Pairing of 8 active protons in the orbits above ¹³²Sn: quasi-spin bounds

Above a frozen core, the model keeps five levels (g7/2, d5/2, d3/2, h11/2, s1/2) at ε = 0, 1, 2.4, 2.8, 3 MeV, with room for Ω = 4, 3, 2, 6, 1 time-reversed pairs. All 8 protons are paired (seniority 0). With p_j pairs in level j, and S₊ = Σ S_j₊ creating a pair in any state,
H = 2 p₂ + 4.8 p₃ + 5.6 p₄ + 6 p₅ − G S₊S₋, G = 0.5 MeV.
Bound the lowest energy E in this sector.

Bounds are rounded outwards (lower ones down, upper ones up), and the terms that go into them to the safe side. Gaps come from the printed numbers, unless stated otherwise.

The levels are quasi-spins 2, 3/2, 1, 3, 1/2, with S_j₊S_j₋ = p_j(Ω_j − p_j + 1). The Fermi sea p = (4, 0, 0, 0, 0) gives E ≤ 0 − 0.5·(4·1) = −2. The total quasi-spin is ≤ 8, so its Casimir gives S₊S₋ ≤ 4·13 = 52 and E ≥ 0 − 0.5·52 = −26. The state φ that attains 52 fills each level to 1/4, and has energy (1/4)·55.2 − 26 ≤ −12.20.

Pair vibrations (RPA). Close the lowest level, with four pairs and energy 0. Let b = S_j₋/√Ω_j above and S_j₊/√Ω_j below. Then b†b is at most the number of excitations and [b, b†] ≤ 1, so Bogoliubov's sum of squares for true bosons, if stable, still bounds H from below. Give the bosons the coupling 0.11, and bound the other 0.39 of G by the Casimir. The modes solve
4/z + 3/(2 − z) + 2/(4.8 − z) + 6/(5.6 − z) + 1/(6 − z) = 1/0.11.
At z = 0.939 the left side is at most 4.2599 + 2.8276 + 0.5181 + 1.2873 + 0.1976 < 1/0.11, so this chemical potential is stable, and the root below that is ≤ 0.939. Its shift from the closed level gives the zero-point energy, so E ≥ 0 − (0.939 − 0) − 0.39·52 ≥ −21.22.

Cauchy–Schwarz. With weights w = 0.285, 0.225, 0.12, 0.317, 0.053 of sum 1, S₊S₋ ≤ Σ S_j₊S_j₋/w_j, so H ≥ Σ f_j(p_j) with convex f_j:
f₁ = −(0.5/0.285) p(5 − p), increments −7.02, −3.51, 0, 3.51
f₂ = 2 p − (0.5/0.225) p(4 − p), increments −4.67, −0.22, 4.22
f₃ = 4.8 p − (0.5/0.12) p(3 − p), increments −3.53, 4.80
f₄ = 5.6 p − (0.5/0.317) p(7 − p), increments −3.86, −0.71, 2.45, 5.60, 8.75, 11.91
f₅ = 6 p − (0.5/0.053) p(2 − p), increments −3.43
The 4 smallest increments end at −3.53 (next: −3.51) and give p = (1, 1, 1, 1, 0), so E ≥ −7.018 − 4.667 − 3.534 − 3.864 + 0 ≥ −19.09.

Two-level pieces. Write H as a sum of four pieces, each with one step of the spectrum and a share of G, so that E is at least the sum of their minima. With q pairs above level k, a piece is tridiagonal in q, for two quasi-spins that Perron–Frobenius makes maximal.
k | piece | quasi-spins | q | lowest ≥
1 | 2 q − 0.185 S₊S₋ | 2, 6 | 0 to 4 | −4.573
2 | 2.8 q − 0.245 S₊S₋ | 7/2, 9/2 | 0 to 4 | −8.032
3 | 0.8 q − 0.065 S₊S₋ | 9/2, 7/2 | 0 to 4 | −2.417
4 | 0.4 q − 0.005 S₊S₋ | 15/2, 1/2 | 0 to 1 | −0.243
Piece 1 has diagonal (−0.74, −1.33, −1.18, −0.29, 1.34) and off-diagonal −0.185·(√48, √132, √180, 12). Shifted by 4.573, its pivots are 3.83, 2.81, 1.79, 0.837, 0.026 > 0.
Piece 2 has diagonal (−3.92, −3.08, −1.26, 1.54, 5.32) and off-diagonal −0.245·(12, √240, √252, √168). Shifted by 8.032, its pivots are 4.11, 2.85, 1.72, 0.763, 0.14 > 0.
Piece 4 has diagonal (−0.24, 0.2) and off-diagonal −0.005·(√48). Shifted by 0.243, its pivots are 0.00300, 0.043 > 0.
Summing all four, E ≥ −15.27.

Barta. No off-diagonal element of H is positive, so E is at least the least local energy Hψ/ψ of any ψ > 0. With the amplitude Π x_j^p_j on each placement of the 4 pairs, Hψ/ψ = Σ 2ε_j p_j − G[4 + (Σ p_j/x_j)(Σ (Ω_j − p_j) x_j)]. For x = 1, 0.721, 0.524, 0.486, 0.469, the five lowest of the 49 fillings p and the highest are
(0, 0, 2, 2, 0): 20.8 − 0.5·(4 + 7.933·8.576) ≥ −15.22
(0, 0, 1, 3, 0): 21.6 − 0.5·(4 + 8.082·8.614) ≥ −15.21
(0, 0, 0, 4, 0): 22.4 − 0.5·(4 + 8.231·8.652) ≥ −15.21
(0, 3, 1, 0, 0): 10.8 − 0.5·(4 + 6.07·7.909) ≥ −15.21
(0, 0, 2, 1, 1): 21.2 − 0.5·(4 + 8.007·8.593) ≥ −15.21
(2, 0, 0, 1, 1): 11.6 − 0.5·(4 + 6.19·7.641) ≥ −14.05
So E ≥ −15.22.

The projected BCS state (S₁₊ + 0.75 S₂₊ + 0.52 S₃₊ + 0.48 S₄₊ + 0.46 S₅₊)⁴|0⟩/4! has a squared norm of about 87.3, the t⁴ coefficient of (1 + t)⁴ (1 + 0.5625 t)³ (1 + 0.2704 t)² (1 + 0.2304 t)⁶ (1 + 0.2116 t). It has ⟨p⟩ ≈ 1.78, 0.901, 0.328, 0.855, 0.132 and, from unrounded values, Σ 2ε_j⟨p_j⟩ ≤ 8.95524 and ⟨S₊S₋⟩ ≥ 47.10456, so E ≤ 8.95524 − 0.5·47.10456 ≤ −14.5970. Barta's least and greatest local energies Hψ/ψ for a converged ψ > 0 (49 components, 20 ms) give −14.6003 ≤ E ≤ −14.6002, with ⟨p⟩ ≈ 1.79, 0.893, 0.332, 0.855, 0.132. That upper bound is a gain of 12.6002 MeV on the sea, of which this projected state misses 0.025%.

The column G = 0.5 gives the gap from each lower bound above to −14.6002, as a share of that gain. The other two use their own gains, and retuned, unrounded bounds.
method | G = 0.125 | G = 0.5 | G = 2 | time
Casimir | 1459% | 90% | 16% | <1 ms
bosons | 217% | 53% | 10% | 0.1 s
Cauchy–Schwarz | 16% | 36% | 26% | 60 ms
two-level pieces | 163% | 5.3% | 0.22% | 80 ms
Barta | 140% | 4.9% | 0.18% | 30 ms